Is there a gap in a qubit chain with the moves 0100 ↔ 1000 and 1001 ↔ 1010?

Each site of an infinite chain has the states |0⟩, |1⟩, and H = Σhᵢ, where hᵢ acts on 4 consecutive sites as P₁ + P₂ + P₃, with orthogonal projectors on
P₁: |0100⟩ + 3|1000⟩
P₂: |1001⟩ − 2|1010⟩
P₃: |0011⟩
Bound Δ, the infimum of the positive spectrum over all finite defects and domain walls between zero-energy states.

All bounds are rounded outwards (lower ones down, upper ones up). The percentage width comes from the printed bounds, as does the percentage after “at least”, which is rounded down.

The moves conserve the count N(1). Up to period 3, the repeating patterns on which no term acts are 0, 1 and 011.

Upper bounds. H maps a finite defect in such patterns only to other shapes and positions of it, and any positive level among these is at least Δ (z is the Bloch phase per step, tried at ±1). A search of hundreds of defects for low levels gave these examples:
- …111 00 111… and …111 010 111… form a closed class, which stays in place. On it 5H = [[6,−2], [−2,4]]. Here the lowest level is (5 − √5)/5 ≤ 0.5528.
- …000 1 000… only hops, in steps of 1. On it 10H = 10 + 3z + 3z⁻¹. At z = −1 this is 2/5.
- …111 000 111…, …111 0100 111…, …111 0010 111…, …111 01010 111… and …111 00110 111… form a closed class, which stays in place. On it 10H = [[19,3,0,0,0], [3,21,−4,−4,0], [0,−4,2,0,0], [0,−4,0,16,−4], [0,0,0,−4,12]]. Here the lowest level is at most 0.1121.
- …000 10010 111… reaches more than 1000 shapes. Keeping 3, 10, 40, 200, 1000 of them, always adding the narrowest neighbour (widths up to 5, 8, 23, 103, 503), and minimizing ⟨H²⟩/⟨H⟩, which ignores zero modes, gives Δ ≤ 0.649, 0.1009, 0.0991310, 0.0991310, 0.0991310.

On 5 sites, h₁+h₂ splits the strings on which it acts into connected classes:
00011 (and 2 more with this spectrum): 1
00100 01000 10000: [[1,3,0], [3,10,3], [0,3,9]]/10, eigenvalues 0, 7/10, 13/10
01001 01010 10001: [[3,−4,3], [−4,8,0], [3,0,9]]/10, characteristic polynomial x(50x² − 100x + 49), eigenvalues 0, (10 − √2)/10, (10 + √2)/10
10010 10100 11000: [[2,−4,0], [−4,9,3], [0,3,9]]/10, characteristic polynomial x(25x² − 50x + 23), eigenvalues 0, (5 − √2)/5, (5 + √2)/5
10011 10101: [[6,−2], [−2,4]]/5, characteristic polynomial 5x² − 10x + 4, eigenvalues (5 − √5)/5, (5 + √5)/5
11001 11010: [[1,−2], [−2,4]]/5, eigenvalues 0, 1

On 7 sites, h₁+h₂+h₃+h₄ has these lowest classes:
0010010 0010100 0011000 0100010 1000010: [[3,−4,0,3,0], [−4,9,3,0,0], [0,3,19,0,0], [3,0,0,10,3], [0,0,0,3,9]]/10, characteristic polynomial (x − 1)(5000x⁴ − 20000x³ + 24550x² − 9100x + 81), eigenvalues 0.00912, 0.671, 1, 1.33, …
0100101 0100110 0101001 0101010 0110001 1000101 1000110: [[3,0,−4,0,0,3,0], [0,13,0,−4,0,0,3], [−4,0,11,−4,3,0,0], [0,−4,−4,16,0,0,0], [0,0,3,0,9,0,0], [3,0,0,0,0,9,0], [0,3,0,0,0,0,19]]/10, eigenvalues 0.0151, 0.670, 0.938, 1.01, …
the 9 strings connected to 1001001: eigenvalues 0.201, 0.548, 0.783, 0.811, …
1001011 1001101 1010011 1010101 1100011: [[2,0,−4,0,0], [0,12,0,−4,0], [−4,0,21,−4,3], [0,−4,−4,16,0], [0,0,3,0,19]]/10, characteristic polynomial 1250x⁵ − 8750x⁴ + 22375x³ − 25065x² + 11074x − 956, eigenvalues 0.112, 0.916, 1.58, 1.88, …
1100101 1100110 1101001 1101010 1110001: [[2,0,−4,0,0], [0,12,0,−4,0], [−4,0,11,−4,3], [0,−4,−4,16,0], [0,0,3,0,9]]/10, characteristic polynomial 1250x⁵ − 6250x⁴ + 11125x³ − 8415x² + 2334x − 36, eigenvalues 0.0164, 0.699, 0.937, 1.34, …

Lower bounds. Let εₘ be the least nonzero level of m consecutive terms with open ends. Terms more than 3 apart commute, so their products are ≥ 0, and ‖h‖ ≤ 1. Squaring the block and adding its translates, as Knabe did, then gives Δ ≥ (mεₘ − 3²)/(m − 3), which no length below makes positive. More flexibly, a semidefinite program makes Σᵢⱼhᵢhⱼ/(m − |i − j|) − γΣhᵢ/m + Y⊗1 − 1⊗Y ≥ 0 on the block, where Y acts on the excited states of m − 1 terms, within each class of strings that they connect. Over all translates Y cancels and only distant products are missing, so H² ≥ γH and Δ ≥ γ.
m | largest matrix | εₘ ≥ | in the class of | unknowns in Y | γ | seconds
4 | 9 | 0.00912 | 0010010 | 63 | fails (≈ −0.45) | 0.05
5 | 15 | 0.00911 | 00010010 | 227 | 0.0692 | 0.3
6 | 28 | 0.00911 | 000010010 | 740 | 0.0991308 | 0.7
7 | 43 | 0.00911 | 0000010010 | – | not run | 0.1
8 | 90 | 0.00911 | 00000010010 | – | not run | 0.2
9 | 151 | 0.00911 | 000000010010 | – | not run | 0.4

What mattered at m = 6. Each version of that inequality is limited by a worst block state (uncertified), whose products at distance 0, 1, … add up to about the best γ, in units of its energy. With Y = 0 it has ≈0, ≈0, 48, ≈0, 2, 50% of its energy on successive terms, whereas Y forces equal shares.
version | % of its energy in the leading parts of h | products by distance | γ
Y = 0 | P₁: 50, P₃: 48, P₂: 2 | 1.000, −0.061, ≈0, −1.867, ≈0, ≈0 | none
no products beyond distance 3 | P₂: 61, P₃: 25, P₁: 14 | 1.0000, −0.0727, −0.1850, −0.6828 | 0.0595
full | P₂: 56, P₃: 40, P₁: 4 | 1.0000, −0.0268, −0.0559, −0.8271, ≈0, 0.0088 | 0.0991308

So 0.0991308 ≤ Δ ≤ 0.0991310, a width of under 0.001% of the upper bound. The level ε₉ ≤ 0.00912, with ≈0, ≈0, ≈0, ≈0, ≈0, 46, <1, 4, 50% of its energy on successive terms, lies at least 90% below Δ: the ends put it inside the bulk gap.